CO₃²⁹⁺ as an irregular cluster: a lower bound from the local energy of a combination of Slater functions

An electron moves around these fixed nuclei, with positions (x, y, z) in bohr:
  1: charge 6 at (−0.13, 0.08, −0.04)
  2: charge 8 at (−0.58, 0.01, 0.01)
  3: charge 8 at (0.25, −0.26, −0.01)
  4: charge 8 at (0.38, 0.21, 0)
E is the ground-state energy. In atomic units, without the constant repulsion between the nuclei, H = −∇²/2 + V, where V is the sum over the nuclei of −(charge)/(distance from the nucleus). Write Δ for ∇².
A variational calculation with many Gaussians gives E ≈ −73.82 (computed). The task is to prove a lower bound without a basis set.

Terms that are alike share a coefficient, and are written as sums:
  Σ is over all the nuclei
  Σ_A is over nucleus 1
  Σ_K is over the pair (1, 2), 0.46 apart
  Σ_L is over the pair (1, 3), 0.51 apart
  Σ_M is over the pair (3, 4), 0.49 apart
  Σ_N is over the pair (1, 4), 0.53 apart
Inside a sum, a is the electron's distance from the first nucleus and b from the second. So |∇a| = 1 and Δa = 2/a, and c = ∇a·∇b is the cosine of the angle between the directions to the two nuclei. Also r² = x² + y² + z².

For a positive function P, which may have cusps but no kink across a surface, the local energy of φ = P is
  W = Hφ/φ = V − ΔP/(2P).
For any state ψ, integration by parts gives ⟨ψ|H − W|ψ⟩ = ∫|∇ψ − ψ∇φ/φ|²/2 ≥ 0, so E ≥ inf W (Barta's inequality). If P is a linear combination of fixed functions, W ≥ a given bound is one linear constraint on the coefficients for each point, so the best bound comes from linear programs, and needs no integrals. Only a few constraints are active. Adding a multiple of f to P changes W at the rate ((V − W)f − Δf/2)/P. The sum of these rates, weighted by the active constraints' Lagrange multipliers, is the rate at which the best bound starts to change, so it gives the coefficient's sign. The exception is an f that outgrows P far away, as a negative coefficient would then make P negative. Limits are for ε → 0⁺. Where W diverges, the constraint is that its leading coefficient is not negative, and the rates are those of that coefficient. The rates use the printed coefficients. Multipliers and optimized values are only computed. The multipliers add up to 1, apart from those where W diverges, and negligible ones are left out. “Proved” means that P > 0 and W ≥ the bound were verified for all configurations by interval arithmetic on boxes, with 1/r as a coordinate far away, and with each pole bounded through its coefficient. Proved bounds are rounded down, and the gaps and their percentages come from the bounds and E as printed.

Far away, W tends to −k²/2 if P falls off as exp(−kr), so the bound can only approach E if k ≤ √(−2E) ≈ 12.2. Start with equal orbitals on all the nuclei, P = Σ(exp(−11a)). At a nucleus, W has a pole with coefficient 11/P minus the charge. For one nucleus of each kind:
  nucleus 1: P ≈ 1.013, coefficient 4.859
  nucleus 2: P ≈ 1.007, coefficient 2.924
  nucleus 3: P ≈ 1.008, coefficient 2.913
  nucleus 4: P ≈ 1.008, coefficient 2.913
No pole is negative, and E ≥ −109 is proved, which leaves a gap of 35 to the computed E. W is lowest at (0.17, 0.01, −0.01), 0.28 from nucleus 3, which is constraint (1).

Each new term comes from a scan of simple ones, with exponents and constants sized from the variational calculation. Every candidate in turn is added, with all the coefficients roughly optimized, and is set aside if that fails or makes them very large. One of the rest is picked by how close its bound comes to the computed E, with a penalty for a long formula. The other candidates shown are sampled afterwards, favouring those that gain, but leaving out any that beat it or nearly tie. Pairs of the candidates shown are tried too, though some may be skipped. A pair is kept only if it looks clearly better than those tried that include the term picked and have no tiny coefficient. These tries are reported only when they are adopted.

Round 1. About 160 candidates are tried for a term βf, including these:
  f = Σ_L(ab exp(−5.5a − 5.5b)), Δf = Σ_L((2a/b + 2b/a − 11a(2 + c) − 11b(2 + c) + 2c + 60.5ab(1 + c)) exp(−5.5a − 5.5b)). It outgrows P far away, so β ≥ 0.
  f = exp(−11√(0.1 + r²)), Δf = (121r²/(0.1 + r²) + 11r²/((0.1 + r²)√(0.1 + r²)) − 33/√(0.1 + r²)) exp(−11√(0.1 + r²)).
  f = Σ_K((a² − b²) exp(−20a)), Δf = Σ_K((−120a + 40b²/a + 400a² − 400b² + 80bc) exp(−20a)).
  f = Σ_K((a² − b²) exp(−30a)), Δf = Σ_K((−180a + 60b²/a + 900a² − 900b² + 120bc) exp(−30a)).
  f = x² exp(−11√(0.03 + r²))/(0.03 + r²), Δf = (2/(0.03 + r²) − 77x²/((0.03 + r²)√(0.03 + r²)) − 14x²/(0.03 + r²)² + 121r²x²/(0.03 + r²)² + 55r²x²/((0.03 + r²)²√(0.03 + r²)) + 8r²x²/(0.03 + r²)³) exp(−11√(0.03 + r²)).
With all the coefficients optimized again:
  f | rate at (1) | best β | bound
  Σ_L(ab exp(−5.5a − 5.5b)) | 1.3 | 44 | −92
  exp(−11√(0.1 + r²)) | 8.3 | 32 | −97
  Σ_K((a² − b²) exp(−20a)) | 0.62 | 1.7 | −108
  Σ_K((a² − b²) exp(−30a)) | 0.10 | no gain (meaning under about 1% of what is left to gain)
  x² exp(−11√(0.03 + r²))/(0.03 + r²) | 41 | 0.15 | −105
Keep Σ_L(ab exp(−5.5a − 5.5b)), so that P = Σ(exp(−11a)) + β Σ_L(ab exp(−5.5a − 5.5b)).
With β = 40, E ≥ −92.2 is proved, which leaves a gap of 18.

Round 2. About 160 candidates are tried for a term γf, including these:
  f = Σ_N((b − a) exp(−11b)), Δf = Σ_N((−2/a + 2/b − 44 + 22a/b − 121a + 121b + 22c) exp(−11b)).
  f = Σ_M(exp(−11a − 5.5b)), Δf = Σ_M((−22/a − 11/b + 151.25 + 121c) exp(−11a − 5.5b)).
  f = Σ_N(a² exp(−11b)), Δf = Σ_N((6 − 22a²/b + 121a² − 44ac) exp(−11b)).
  f = x² exp(−11√(0.1 + r²))/(0.1 + r²), Δf = (2/(0.1 + r²) − 77x²/((0.1 + r²)√(0.1 + r²)) − 14x²/(0.1 + r²)² + 121r²x²/(0.1 + r²)² + 55r²x²/((0.1 + r²)²√(0.1 + r²)) + 8r²x²/(0.1 + r²)³) exp(−11√(0.1 + r²)).
  f = x² exp(−11√(0.03 + r²))/(0.03 + r²).
With all the coefficients optimized again:
  f | best γ | bound
  Σ_N((b − a) exp(−11b)) | no gain
  Σ_M(exp(−11a − 5.5b)) | 5.2 | −91.0
  Σ_N(a² exp(−11b)) | no gain
  x² exp(−11√(0.1 + r²))/(0.1 + r²) | 7.6 | −90.0
  x² exp(−11√(0.03 + r²))/(0.03 + r²) | 0.65 | −91.7
Keep x² exp(−11√(0.1 + r²))/(0.1 + r²), so that P = Σ(exp(−11a)) + β Σ_L(ab exp(−5.5a − 5.5b)) + γx² exp(−11√(0.1 + r²))/(0.1 + r²).
With γ = 8 and β = 40, E ≥ −90.3 is proved, which leaves a gap of 16.
At the optimum, the active constraints are:
  (1) (−0.39, 0.05, −0.02), 0.20 from nucleus 2: multiplier 0.61
  (2) (0.198, −0.174, −0.013), 0.10 from nucleus 3: multiplier 0.21
  (3) (0.007, 0.015, −0.012), 0.15 from nucleus 1: multiplier 0.18

Round 3. So far k = 11. Try other values in P = Σ(exp(−ka)) + β Σ_L(ab exp(−0.5ka − 0.5kb)) + γx² exp(−k√(0.1 + r²))/(0.1 + r²), optimizing the coefficients for each:
  k = 8.7: −87.5
  k = 9.7: −87.8
  k = 10: −88.1
  k = 11: −90.0
  k = 12: −93.9
Keep k = 8.7, so that P = Σ(exp(−8.7a)) + β Σ_L(ab exp(−4.35a − 4.35b)) + γx² exp(−8.7√(0.1 + r²))/(0.1 + r²).
With γ = 1.2 and β = 8, E ≥ −87.6 is proved, which leaves a gap of 14.
At the optimum, the active constraints are:
  (1) (0.06, −0.04, −0.01), 0.23 from nucleus 1: multiplier 0.6
  (2) (0.27, −0.01, −0.01), 0.25 from nuclei 3 and 4: multiplier 0.4
  (3) (0.25 + ε, −0.26, −0.01), on nucleus 3: the coefficient of 1/ε in W, multiplier 6.8

Round 4. About 160 candidates are tried for a term δf, including these:
  f = exp(−8.7√(0.1 + r²)), Δf = (75.69r²/(0.1 + r²) + 8.7r²/((0.1 + r²)√(0.1 + r²)) − 26.1/√(0.1 + r²)) exp(−8.7√(0.1 + r²)).
  f = Σ_L((a − b) exp(−8.7a)), Δf = Σ_L((2/a − 17.4(a − b)/a − 2/b + 17.4(c − 1) + 75.69(a − b)) exp(−8.7a)).
  f = Σ_K(exp(−10a − 10b)), Δf = Σ_K((−20/a − 20/b + 200 + 200c) exp(−10a − 10b)).
With all the coefficients optimized again:
  f | rates at (1), (2), (3) | weighted sum | best δ | bound
  exp(−8.7√(0.1 + r²)) | 7.5, 0.85, −0.12 | 4.0 | 1.8 | −84.4
  Σ_L((a − b) exp(−8.7a)) | 7.1, 0.76, −0.035 | 4.3 | 0.85 | −84.8
  Σ_K(exp(−10a − 10b)) | −0.069, −0.0017, −0.0000076 | −0.042 | no gain
Keep exp(−8.7√(0.1 + r²)), so that P = Σ(exp(−8.7a)) + β Σ_L(ab exp(−4.35a − 4.35b)) + γx² exp(−8.7√(0.1 + r²))/(0.1 + r²) + δ exp(−8.7√(0.1 + r²)).
With δ = 1.8, γ = 5 and β = 0, E ≥ −84.6 is proved, which leaves a gap of 11.

So far, P = Σ(exp(−8.7a)) + 5x² exp(−8.7√(0.1 + r²))/(0.1 + r²) + 1.8 exp(−8.7√(0.1 + r²))
gives E ≥ −84.6. The gap is 15% of the binding energy, −E.

The search went further. Those steps are left out, as each gained little or was not proved, but they did lead to a better bound. The best one proved is E ≥ −81.5, which leaves a gap of 7.7, and comes from
  P = Σ(exp(−8.7a)) + 2.5x² exp(−8.7√(0.1 + r²))/(0.1 + r²) + 2 exp(−8.7√(0.1 + r²)) + 0.7 Σ_M(exp(−8.7a − 4.35b)) − 0.54 Σ_A(exp(−8.7a)) + 0.6 Σ_M(exp(−4.35a − 4.35b)).